The order of the low levels of He₂H³⁺ (isosceles triangle with apex angle 90°, R = 2.5 bohr)

Two electrons move in the continuum around fixed nuclei: He(1) and H are each a distance R from He(2), at an angle of 90°, where R = 2.5. In atomic units Ĥ = h₁ + h₂ + 1/r₁₂, with h = −∇²/2 − 2/r_He(1) − 2/r_He(2) − 1/r_H. Energies omit the nuclear repulsion, 2/2.5 + 4/2.5 + 2/3.536 ≈ 2.966. The point group is Cs, with He(1) at (1.58, 0, 0), He(2) at (−0.79, −0.79, 0) and H at (−1.58, 1.58, 0). Levels are numbered 1¹A′, 2¹A′, … in each sector. How much of their order can be proved?

Bounds are rounded outwards (lower ones down, upper ones up). Gaps come from the printed numbers.

The states of h below −0.85 are counted by the eigenvalues above 1 of its Birman–Schwinger kernel. Expanding that in 1518 Sturmians, with a bound on the rest, shows that eigenvalue number 16 is at most 0.967, so there are only 15: 11×a′ + 4×a″. Gaussian orbitals |i⟩ approximate those, and 9×a′ + 4×a″ more allow for correlation. Bounds on their residuals prove h ≥ Σ eᵢ|i⟩⟨i| − 0.85(1 − P), where P projects on all 28. These are the main ones used below, with their radius about the centre of charge, their mean inverse distance from each kind of centre (which shows where they sit) and their e:

orbital | √⟨r²⟩ | ⟨1/r_He(1)⟩ | ⟨1/r_He(2)⟩ | ⟨1/r_H⟩ | e
1a′ | 1.41 | 0.77 | 1.57 | 0.38 | −3.2626
2a′ | 1.68 | 1.64 | 0.85 | 0.32 | −3.0392
3a′ | 2.14 | 0.37 | 0.55 | 0.96 | −1.9083
1a″ | 2.12 | 0.48 | 0.55 | 0.35 | −1.6178
4a′ | 2.0 | 0.66 | 0.66 | 0.38 | −1.5563

Without repulsion a configuration has its bare energy, the sum of its e. A state with an electron outside P is only known to lie above −3.2626 − 0.85 = −4.1126, a ceiling on every bound from these orbitals. Bazley's projection restores part of the repulsion: by Cauchy–Schwarz, 1/r₁₂ is at least the operator that is (Q r₁₂ Q)⁻¹ on a set Q of configurations and 0 elsewhere, so that replacement lowers every level. Here Q holds all 784 products, and the true Ĥ in the same space gives upper bounds (17 s). Each gap is relative to the level's distance below the one-electron ion at −3.262.

level | leading configuration (uncertified) | its bare energy | lower | upper | gap
1¹A′ | (1a′)² 60% | −3.2626 − 3.2626 = −6.5252 | −5.942 | −5.930 | 0.45%
1³A′ | 1a′ 2a′ over 99% | −3.2626 − 3.0392 = −6.3018 | −5.890 | −5.883 | 0.27%
2¹A′ | 1a′ 2a′ 54% | −3.2626 − 3.0392 = −6.3018 | −5.360 | −5.278 | 4.1%
3¹A′ | (2a′)² 68% | −3.0392 − 3.0392 = −6.0784 | −5.136 | −5.048 | 4.9%
2³A′ | 1a′ 3a′ 91% | −3.2626 − 1.9083 = −5.1709 | −4.767 | −4.758 | 0.60%
4¹A′ | 1a′ 3a′ 76% | −3.2626 − 1.9083 = −5.1709 | −4.732 | −4.715 | 1.2%
3³A′ | 2a′ 3a′ 90% | −3.0392 − 1.9083 = −4.9475 | −4.578 | −4.569 | 0.69%
5¹A′ | 2a′ 3a′ 76% | −3.0392 − 1.9083 = −4.9475 | −4.555 | −4.537 | 1.4%
1³A″ | 1a′ 1a″ 94% | −3.2626 − 1.6178 = −4.8804 | −4.439 | −4.431 | 0.68%
1¹A″ | 1a′ 1a″ 90% | −3.2626 − 1.6178 = −4.8804 | −4.398 | −4.386 | 1.1%
4³A′ | 1a′ 4a′ 50% | −3.2626 − 1.5563 = −4.8189 | −4.342 | −4.329 | 1.2%

The same calculation puts every other level at −4.316 or above, so exactly 6·1 + 5·3 = 21 states lie lower, counting each level's spin and spatial degeneracy. The proved order is 1¹A′ < 1³A′ < 2¹A′ < 3¹A′ < 2³A′ < 4¹A′ < 3³A′ < 5¹A′ < 1³A″ < 1¹A″ < 4³A′.

Separate Temple–Lehmann bounds with correlated Gaussians narrow 1¹A′ to [−5.9314840, −5.9314198], 1³A′ to [−5.8839293, −5.8839134], 2¹A′ to [−5.28767, −5.28739], 3¹A′ to [−5.05845, −5.05796] and 1³A″ to [−4.43480, −4.43304].

Where one configuration makes up at least half of both a triplet and a singlet of the same symmetry, the best of these enclosures test Hund's rule. The means are those of the pure configuration in each spin:

configuration | levels | ⟨r₁₂⟩ | ⟨1/r₁₂⟩ | singlet − triplet | lower level
1a′ 2a′ | 1³A′, 2¹A′ | 2.56, 1.46 | 0.422, 1.04 | [0.5962434, 0.5965393] | triplet
1a′ 3a′ | 2³A′, 4¹A′ | 2.60, 2.46 | 0.443, 0.521 | [0.026, 0.052] | triplet
2a′ 3a′ | 3³A′, 5¹A′ | 2.96, 2.94 | 0.385, 0.416 | [0.014, 0.041] | triplet
1a′ 1a″ | 1³A″, 1¹A″ | 2.42, 2.23 | 0.485, 0.572 | [0.03504, 0.04880] | triplet